Quenched free energy of a disordered Blume–Capel chain

An infinite chain has spins σ = 0, ±1. A step adds a spin, with weight x^(1 + σσ′) for its bond, times u if it is ±1 or v if it is 0. Steps are independently of type A with u = 2 or B with u = 3, equally likely, and x = 2 and v = 1 throughout. Bound γ = lim ⟨ln Z⟩/N = −βf per step.

Bounds are rounded outwards (lower ones down, upper ones up), as are the least and greatest ratios below. Gaps come from the printed numbers.

The state is the last spin, ±1 or 0. From the old state (row) to the new (column), the transfer matrices are A = [10 2; 8 2] and B = [15 2; 12 2].

By Jensen, averaging Z itself bounds γ from above: (1/2)A + (1/2)B = [25 4; 20 4]/2 has the characteristic polynomial 2λ² − 29λ + 10 and top eigenvalue (29 + √761)/4 ≈ 14.1466, so γ ≤ 2.6495. Multiplying each type's matrix by some c > 0 only adds ⟨ln c⟩ to γ, but can improve this annealed bound (Morita). Annealing shifts the types' frequencies to 0.412 and 0.588, and c = (7, 5) counters that. It gives [145 24; 116 24]/2, with eigenvalue (169 + √25777)/4 ≈ 82.3880, and subtracting (1/2) ln 7 + (1/2) ln 5 leaves γ ≤ 2.6338. Such weights on runs of 2, 3 and 4 steps give 2.6337192, 2.6337192 and 2.6337192. From below, ln Z is convex in the entries' logarithms, so each entry may be replaced by its geometric mean: [12.24745 2; 9.797959 2] has eigenvalue 13.8949, and γ ≥ 2.6315.

End the product of matrices with the column e = (4, 3), which doesn't change γ. A step M after the k steps W multiplies Z by a weighted mean of the ratios of WMe's components to We's, whatever came earlier. So the mean logarithms of the least and greatest ratio bound γ.
k = 0: Ae = (46, 38): 23/2 to 38/3; Be = (66, 54): 33/2 to 18. So (1/2) ln(23/2) + (1/2) ln(33/2) ≤ γ ≤ (1/2) ln(38/3) + (1/2) ln 18, or 2.622 ≤ γ ≤ 2.715.
k = 1: AAe = (536, 444): 268/23 to 222/19; ABe = (768, 636): 384/23 to 318/19; BAe = (766, 628): 383/33 to 314/27; BBe = (1098, 900): 183/11 to 50/3. So (1/4) ln(268/23) + (1/4) ln(384/23) + (1/4) ln(383/33) + (1/4) ln(183/11) ≤ γ ≤ (1/4) ln(222/19) + (1/4) ln(318/19) + (1/4) ln(314/27) + (1/4) ln(50/3), or 2.6334 ≤ γ ≤ 2.6358.
k = 2: AAAe = (6248, 5176): 781/67 to 11.658; AABe = (8952, 7416): 1119/67 to 618/37; ABAe = (8916, 7384): 743/64 to 11.611; ABBe = (12780, 10584): 1065/64 to 882/53; BAAe = (8928, 7320): 11.655 to 11.657; BABe = (12792, 10488): 16.699 to 16.701; BBAe = (12746, 10448): 11.608 to 11.609; BBBe = (18270, 14976): 1015/61 to 416/25. The unrounded ratios give 2.633712 ≤ γ ≤ 2.633770.
k = 3: AAAAe = (72832, 60336): 11.656 to 11.657; AAABe = (104352, 86448): 16.701 to 16.702; AABAe = (103928, 86096): 11.609 to 11.610; AABBe = (148968, 123408): 16.640 to 16.641; ABAAe = (103920, 86064): 11.655 to 11.656; ABABe = (148896, 123312): 16.699 to 16.700; ABBAe = (148356, 122864): 11.608 to 11.609; ABBBe = (212652, 176112): 16.639 to 16.640; BAAAe = (104072, 85328): 11.656 to 11.657; BAABe = (149112, 122256): 16.701 to 16.702; BABAe = (148508, 121760): 11.609 to 11.610; BABBe = (212868, 174528): 16.640 to 16.641; BBAAe = (148560, 121776): 11.655 to 11.656; BBABe = (212856, 174480): 16.699 to 16.700; BBBAe = (212086, 173848): 11.608 to 11.609; BBBBe = (304002, 249192): 16.639 to 16.640. The unrounded ratios give 2.6337190 ≤ γ ≤ 2.6337205.

Gaps are relative to the plain annealed bound's excess over the last row's midpoint, 0.0158.
k | sequences | γ ≥ | γ ≤ | gap | time
3 | 16 | 2.6337190 | 2.6337205 | 0.0095% | <0.01 s
4 | 32 | 2.633719180 | 2.633719219 | 0.00025% | <0.01 s
5 | 64 | 2.633719185 | 2.633719187 | 1.3×10⁻⁵% | <0.01 s

The periodic chain AB = [174 24; 144 20] grows at 2.6336 per step, below γ. Long pure stretches, with eigenvalues 6 + 4√2 and (17 + √265)/2, give 2.6338, above γ.